Classical Heisenberg spins on the stretched triangular lattice, with J₁, J₂ and J₃

The infinite stretched triangular lattice consists of the integer points (x, y) with x + y even, with metric R² = x² + 5y². Each site has a classical unit vector S in three dimensions, and H = Σ J Sᵢ·Sⱼ, counting each pair once, with couplings labelled by symmetry class.

class | R² | example | pairs per site
1 | 4 | (0,0) to (2,0) | 1
2 | 6 | (0,0) to (1,1) | 2
3 | 14 | (0,0) to (3,1) | 2

Bound the ground-state energy per site, E₀, for (J₁, J₂, J₃) = (6, 3, 1), (8, 8, 3), (3, −2, 1) and (3, −3, 1).

Decimal bounds are rounded outwards (lower ones down, upper ones up). Gaps come from the printed bounds.

The Luttinger–Tisza method relaxes |S| = 1 on every site to ⟨|S|²⟩ = 1 on average. The energy is then a quadratic form in Fourier modes, so E₀ ≥ min λ(k), where λ is Λ = ½ Σ J e^(ik·r), summed over the separations r. Here k·r = ux + vy.
Λ = J₁ cos 2u + 2J₂ cos u cos v + 2J₃ cos 3u cos v

Symmetric points of the zone give:
k₁ = (0°, 0°): J₁ + 2J₂ + 2J₃
k₂ = (90°, 90°): −J₁
k₃ = (0°, 180°): J₁ − 2J₂ − 2J₃

For (6, 3, 1), in terms of each class's mean C = ⟨Sᵢ·Sⱼ⟩, the energy per site is E = 6C₁ + 6C₂ + 2C₃ ≥ −14. A squared sum of the spins a, b, c, … of a cluster is never negative, and averaging it over the cluster's symmetry images constrains these means. Brackets give the classes of its pairs. Elaborate squares can do better than simple ones, but are listed only where they match the best bound from λ.
On the parallelogram a (0,0), b (2,0), c (−1,1), d (1,1) [ab, cd in class 1; ac, ad, bd in 2; bc in 3], ⟨|a + b + c + d|²⟩ = 4 + 4C₁ + 6C₂ + 2C₃, so L₁ = 2 + 2C₁ + 3C₂ + C₃ ≥ 0. So E + 6 = 2L₁ + 2(1 + C₁) ≥ 0.
In floating point, λ = 14, −6, −2 at the symmetric points. The least found is −6, at k₂.
Coplanar spins at azimuth k·r on the site at r, with k = (90°, 0°), all at polar angle 90° (as whenever none is given), have C = (−1, 0, 0) and E = −6. So E₀ = −6. Relative to the size of the upper bound, the gaps were 133% (bonds) and 0 (squares). The lower bound used only ⟨|S|²⟩ = 1, so it holds for every mode. The uniform mode has eigenvalue 14, so at magnetization M, E ≥ −6 + 20M², and a field h ≥ 40, which adds −hM, saturates the spins.

For (8, 8, 3), E = 8C₁ + 16C₂ + 6C₃ ≥ −30. Better, E + 14 = 4L₁ + 4(1 + C₂) + 2(1 + C₃) ≥ 0.
Here λ = 30, −8, −14 at the symmetric points. The least found is −14, at k₃.
Collinear spins with k = (0°, 180°) have C = (1, −1, −1) and E = −14. So E₀ = −14. The gaps were 114% (bonds) and 0 (squares).

For (3, −2, 1), E = 3C₁ − 4C₂ + 2C₃ ≥ −9.
On the triangle a (−2,0), b (0,0), c (1,1) [ab in 1; bc in 2; ac in 3], ⟨|2a + b + c|²⟩ = 6 + 4C₁ + 2C₂ + 4C₃, so L₂ = 3 + 2C₁ + C₂ + 2C₃ ≥ 0.
On (0,0), (2,0), (1,1) [ab in 1; ac, bc in 2], L₃ = ⟨|a + b − c|²⟩ = 3 + 2C₁ − 4C₂ ≥ 0. So E + 57/10 = (2/5)L₂ + (11/10)L₃ + (6/5)(1 + C₃) ≥ 0.
Here λ = 1, −3, 5 at the symmetric points. A numerical search suggests the line k = (q, 0). Along it, with t = cos q, λ = 8t³ + 6t² − 10t − 3, which is least at t = 0.4422. The least found is −5.5570, at k = (63.8°, 0°). A grid of N steps along each reciprocal period misses at most B(2π/N)²/8, where B sums bounds on Λ's second derivatives in those phases. With B = 16, the grids N = 8, 64, 8192 (refined only where needed, in interval arithmetic) have the least λ = −5.2426, −5.5491, −5.5570, and so prove E₀ ≥ −6.48, −5.569, −5.5571.
Coplanar spins with k = (63.8°, 0°) have C = (−0.61015, 0.44151, −0.98027) and E ≤ −5.5570. So −5.5571 ≤ E₀ ≤ −5.5570. The gaps were 62% (bonds), 2.6% (squares) and 0.0018% (Luttinger–Tisza, all from the grid and rounding).

For (3, −3, 1), E = 3C₁ − 6C₂ + 2C₃ ≥ −11. Better, E + 13/2 = (3/2)L₃ + 2(1 + C₃) ≥ 0.
Here λ = −1, −3, 7 at the symmetric points. A numerical search suggests the line k = (q, 0). Along it, with t = cos q, λ = 8t³ + 6t² − 12t − 3, which is least at t = 1/2. The least found is −13/2, at k = (60°, 0°).
Coplanar spins with k = (60°, 0°) have C = (−1/2, 1/2, −1) and E = −13/2. So E₀ = −13/2. The gaps were 69% (bonds) and 0 (squares).